First hole band in a continuum model of twisted bilayer WS₂ at 1.5°

Take a moiré period of 12.1 nm and a mass of 0.4 mₑ, rounded so that a wave p = (h, j), in reciprocal vectors 60° apart, costs 34|p|² = 34(h² + hj + j²) meV. Summing over g = (1, 0), (−1, 1), (0, −1), and with illustrative couplings, one valley's holes see −22 Σ cos(g·r + 90°) in layer 1 and −22 Σ cos(g·r − 90°) in layer 2. Tunnelling out of layer 2 multiplies by −18 Σ exp(iq·r), over q = (−1/3, −1/3), (2/3, −1/3), (−1/3, 2/3). Bloch vector k has p = k + G + K in layer 1 and k + G − K in layer 2, with K = (1/3, 1/3). G is any reciprocal vector. With bands E₁(k) ≤ E₂(k) ≤ …, bound the first one's width W and the gap Δ = min E₂ − max E₁, and test whether the band is topological.

Bounds not marked as approximate are rounded outwards (lower ones down, upper ones up), scaled squared distances up and margins down. Percentages and bounds on W and Δ come from the printed numbers.

The potential is at least −57.2 and the tunnelling at most 54 in norm, so H ≥ 34|p|² − 111.2. Using that on the waves beyond a cutoff, in the Schur complement, gives a lower matrix to set against Ritz's. At Γ and ±K, combine each wave with its turns by 120°, which takes (1, 0) to (−1, 1), and by 240°, weighted by 1, ωᵐ and ω²ᵐ, with ω = exp(2πi/3). H conserves this rotation index m, and the waves with |p|² ≤ 1/3 give these small matrices:

k | m | layer: diagonal entry | size of coupling | lowest level ≤ | with more waves
Γ | 0 | 1: 34/3 − 22 cos 90° = 34/3; 2: 34/3 − 22 cos 90° = 34/3 | 36 | −24.66 | [−30.38, −30.37]
Γ | 1 | 1: 34/3 − 22 cos 210° ≈ 30.39; 2: 34/3 − 22 cos 210° ≈ 30.39 | 18 | 12.39 | [−13.08, −13.07]
Γ | 2 | 1: 34/3 − 22 cos 330° ≈ −7.719; 2: 34/3 − 22 cos 330° ≈ −7.719 | 18 | −25.71 | [−28.02, −28.01]
K | 0 | 1: 34/3 − 22 cos 90° = 34/3; 2: 0 | 18√3 | −26.02 | [−34.65, −34.64]
K | 1 | 1: 34/3 − 22 cos 330° ≈ −7.719 | – | −7.71 | [−23.58, −23.57]
K | 2 | 1: 34/3 − 22 cos 210° ≈ 30.39 | – | 30.39 | [−9.40, −9.39]

Inversion with the layers swapped gives −K the levels of K, with the same m. In the whole zone |k| ≤ 1/√3, and one lower matrix serves for all levels below −22 if the omitted waves lie higher:

waves | omitted waves at least | upper − lower for E₁ and E₂ at the corners
24 | 34(√(13/3) − 1/√3)² − 111.2 ≈ −34 | no bound
42 | 34(√(19/3) − 1/√3)² − 111.2 ≈ 17 | up to about 0.33
72 | 34(√(31/3) − 1/√3)² − 111.2 ≈ 125 | up to about 0.0022

The symmetry k → −k, the rotations and a mirror with complex conjugation leave 1/12 of the zone, a triangle with corners Γ = (0, 0), M = (1/2, 0) and K = (1/3, 1/3). Cut it into cells, and let μ ≤ E₁ be the lower matrix's least eigenvalue. For any point c, μ − 34|k − c|² is concave in k, so its least value at the corners bounds the whole cell. With rounded entries, four triangles give E₁ ≥ −35.04:

corners | μ there | c | 34 × squared distance to c | least difference
Γ, M, (1/6, 1/6) | −30.38, −34.40, −33.51 | (0.37, 0) | 4.66, 0.58, 1.20 | −35.04
(1/6, 1/6), (1/3, 1/12), K | −33.51, −34.13, −34.65 | (0.32, 0.24) | 1.37, 0.77, 0.35 | −35.00
(1/3, 1/12), (5/12, 1/6), K | −34.13, −34.52, −34.65 | (0.33, 0.24) | 0.82, 0.23, 0.31 | −34.96
(1/3, 1/12), M, (5/12, 1/6) | −34.13, −34.40, −34.52 | (0.45, 0.1) | 0.54, 0.26, 0.12 | −34.67

From above, freeze each cell's lowest state at its centre. Its energy is convex in k, so the corners prove E₁ ≤ −29.44:

corners | frozen state's energy there
Γ, (1/4, 0), (1/12, 1/12) | −29.44, −32.72, −31.73
(1/12, 1/12), (1/4, 0), (1/6, 1/6) | −31.74, −32.77, −33.29
(1/6, 1/6), M, K | −32.98, −33.44, −33.91
(1/4, 0), M, (1/6, 1/6) | −32.94, −33.86, −32.87

E₂ is bounded from below like E₁, after adding to the lower matrix a large multiple of the projector on the centre's lowest state, which has rank one. Conversely, E₁ ≤ −34.6440 at K, E₁ ≥ −30.3750 at Γ and E₂ ≤ −28.0135 at Γ, so Δ ≤ 2.3615 and W ≥ 4.2690. The slack is the distance to that, as a share of it. Now bisect the worst cell repeatedly, each half keeping its parent's bound if that is better. Here the corner values and distances aren't rounded.

triangles, at most | min E₁ ≥ | max E₁ ≤ | min E₂ ≥ | W ≤ | slack | time
4 | −34.99 | −29.44 | −28.63 | 5.55 | 30% | 0.2 s
16 | −34.662 | −30.374 | −28.015 | 4.288 | 0.45% | 0.7 s
64 | −34.6446 | −30.3741 | −28.0145 | 4.2705 | 0.035% | 1.6 s

So 4.2690 ≤ W ≤ 4.2705 and 2.3596 ≤ Δ ≤ 2.3615 meV. The band is isolated, with Δ/W ≥ 0.55, and has m = 0, 0 and 0 at Γ, K and −K. Up to sign, their sum is the Chern number modulo 3, so that is a multiple of 3, perhaps zero.

As the bias (half of which is added to layer 1, and half taken from the last layer) varies from its 0 meV, these are the lowest state's m and the least margin by which it lies below the next:

bias | Γ | K | −K
0 | 0, by 2.3 | 0, by 11 | 0, by 11
5 | 0, by 2.0 | 0, by 13 | 0, by 8.4
15 | 2, by 0.066 | 0, by 19 | 0, by 3.8
40 | 2, by 6.3 | 0, by 22 | 1, by 4.6
80 | 2, by 12 | 0, by 26 | 1, by 12

So bands 1 and 2 touch at Γ between 5 and 15, and at −K between 15 and 40.